Weighted Anderson clusters for the spin-½ Heisenberg tetramerized chain

Each cell n ∈ ℤ has spins aₙ, bₙ, cₙ and dₙ of length ½ (ħ = 1), and

H = Σₙ [aₙ·bₙ + bₙ·cₙ + cₙ·dₙ + 0.25 dₙ·aₙ₊₁].

Bound the ground-state energy per cell, e, by sharing each coupling among its copies in a finite cluster, equally and then optimally.

Gaps and percentage ranges come from the printed, rounded bounds, and the ranges are rounded outwards (lower ends down, upper ends up).

If the translates of K add up to H, then e is at least K's lowest level. All bounds are verified and rounded outwards. On the consecutive sites a₁, b₁, c₁, d₁, a₂ (written a₁…a₂), equal shares give

K = a₁·b₁ + b₁·c₁ + c₁·d₁ + (1/4) d₁·a₂.

The sectors of K begin at −1.63304 for total spin ½ (5 multiplets), −0.906 for 3/2 (4) and 0.8125 for 5/2 (1). So e ≥ −1.6331.

On a₁…c₂, equal shares give

K = (1/2) (a₁·b₁ + a₂·b₂ + b₁·c₁ + b₂·c₂) + c₁·d₁ + (1/4) d₁·a₂.

The sectors of K begin at −1.673 for total spin ½ (14 multiplets), −1.196 for 3/2 (14), −0.440 for 5/2 (6) and 0.8125 for 7/2 (1). So e ≥ −1.673.

The lowest multiplet has ⟨a₁·b₁⟩ = −0.72 and ⟨a₂·b₂⟩ = −0.49; ⟨b₁·c₁⟩ = −0.16 and ⟨b₂·c₂⟩ = −0.51. To first order, moving part of a positive coupling to a copy with a higher mean raises the level. Optimizing and rounding gives

K = 0.2 a₁·b₁ + 0.8 a₂·b₂ + 0.6 b₁·c₁ + 0.4 b₂·c₂ + c₁·d₁ + 0.25 d₁·a₂.

The sectors of K begin at −1.6259 for total spin ½, −1.439 for 3/2, −0.481 for 5/2 and 0.8125 for 7/2. So e ≥ −1.6259.

Matrix-product states of bond dimension χ give e ≤ −1.547 (χ = 2), −1.62334 (χ = 4) and −1.623497 (χ = 8 to 48). For 13 of the 36 clusters tried, picked by their results, the table has the lower bound with equal shares, that level's total spin, and the bound with optimized shares. A gap is the distance to −1.623497 as a fraction of |e| ≈ 1.623497.

cluster | spins | states | equal shares | total spin | gap | optimized | gap | time
a₁…a₂ | 5 | 32 | −1.6331 | ½ | 0.59% | −1.6331 | 0.59% | 0.01 s
d₁…a₃ | 6 | 64 | −1.6297 | 0 | 0.38% | −1.6297 | 0.38% | 0.01 s
a₁…c₂ | 7 | 128 | −1.673 | ½ | 3.0% | −1.6259 | 0.15% | 0.04 s
a₁…d₂ | 8 | 256 | −1.6321 | 0 | 0.53% | −1.6259 | 0.15% | 0.05 s
a₁…a₃ | 9 | 512 | −1.6284 | ½ | 0.30% | −1.62397 | 0.029% | 0.06 s
a₁…b₃ | 10 | 1024 | −1.653 | 0 | 1.8% | −1.62397 | 0.029% | 0.1 s
b₁…c₃ | 10 | 1024 | −1.642 | 0 | 1.1% | −1.6246 | 0.068% | 0.1 s
c₁…d₃ | 10 | 1024 | −1.653 | 0 | 1.8% | −1.62397 | 0.029% | 0.1 s
d₁…a₄ | 10 | 1024 | −1.6253 | 0 | 0.11% | −1.62389 | 0.024% | 0.1 s
a₁…c₃ | 11 | 2048 | −1.654 | ½ | 1.9% | −1.62372 | 0.014% | 0.2 s
b₁…a₄ | 12 | 4096 | −1.653 | 0 | 1.8% | −1.62370 | 0.013% | 0.3 s
a₁…a₄ | 13 | 8192 | −1.6268 | ½ | 0.20% | −1.62360 | 0.0063% | 0.4 s
d₁…a₅ | 14 | 16384 | −1.6250 | 0 | 0.093% | −1.623571 | 0.0046% | 1 s

So −1.623571 ≤ e ≤ −1.623497. The lower bound comes from the row d₁…a₅, by a separate certificate that is not printed. Optimized, a₁…a₃ already beats the −1.6250 of 14 spins with equal shares. On a₁…c₃ optimizing gains 0.03028. With the rest kept equal, reweighting aₙ·bₙ, bₙ·cₙ and cₙ·dₙ alone recovers over 99.9% of the unrounded gain; dₙ·aₙ₊₁ alone, 0.7% (separate gains need not add up).

On d₁…a₅, the rounded shares below, listed from left to right, prove e ≥ −1.623592. This cluster's −1.623571 in the table above uses the shares before rounding. At the optimum, some state of the lowest level gives all copies of a term one mean. The means are uncertified.

term | copies' means at equal shares | new shares | common mean at the optimum | trial state
aₙ·bₙ | −0.67, −0.68, −0.68 | 0.15, 0.52, 0.33 | −0.677 | −0.677
bₙ·cₙ | −0.26, −0.25, −0.26 | 0.24, 0.52, 0.24 | −0.253 | −0.253
cₙ·dₙ | −0.68, −0.68, −0.67 | 0.33, 0.52, 0.15 | −0.677 | −0.677
dₙ·aₙ₊₁ | −0.10, −0.05, −0.05, −0.10 | 0.02, 0.11, 0.1, 0.02 | −0.063 | −0.062

The classical energy is −0.8125, so fluctuations deepen it by 99.8 to 99.9%. Linear spin-wave theory gives −1.4697, above [−1.623571, −1.623497].

With coupling J on dₙ·aₙ₊₁, the cluster a₁…c₂ has these rounded best shares. The upper bounds use χ ≤ 16.

J | equal-share bound | shares of aₙ·bₙ | bₙ·cₙ | e ≥ | e ≤
0.125 | −1.665 | 0.2, 0.8 | 0.6, 0.4 | −1.61835 | −1.61782
0.375 | −1.689 | 0.2, 0.8 | 0.6, 0.4 | −1.6398 | −1.6335
0.5 | −1.713 | 0.3, 0.7 | 0.6, 0.4 | −1.663 | −1.648
0.75 | −1.787 | 0.25, 0.75 | 0.75, 0.25 | −1.732 | −1.695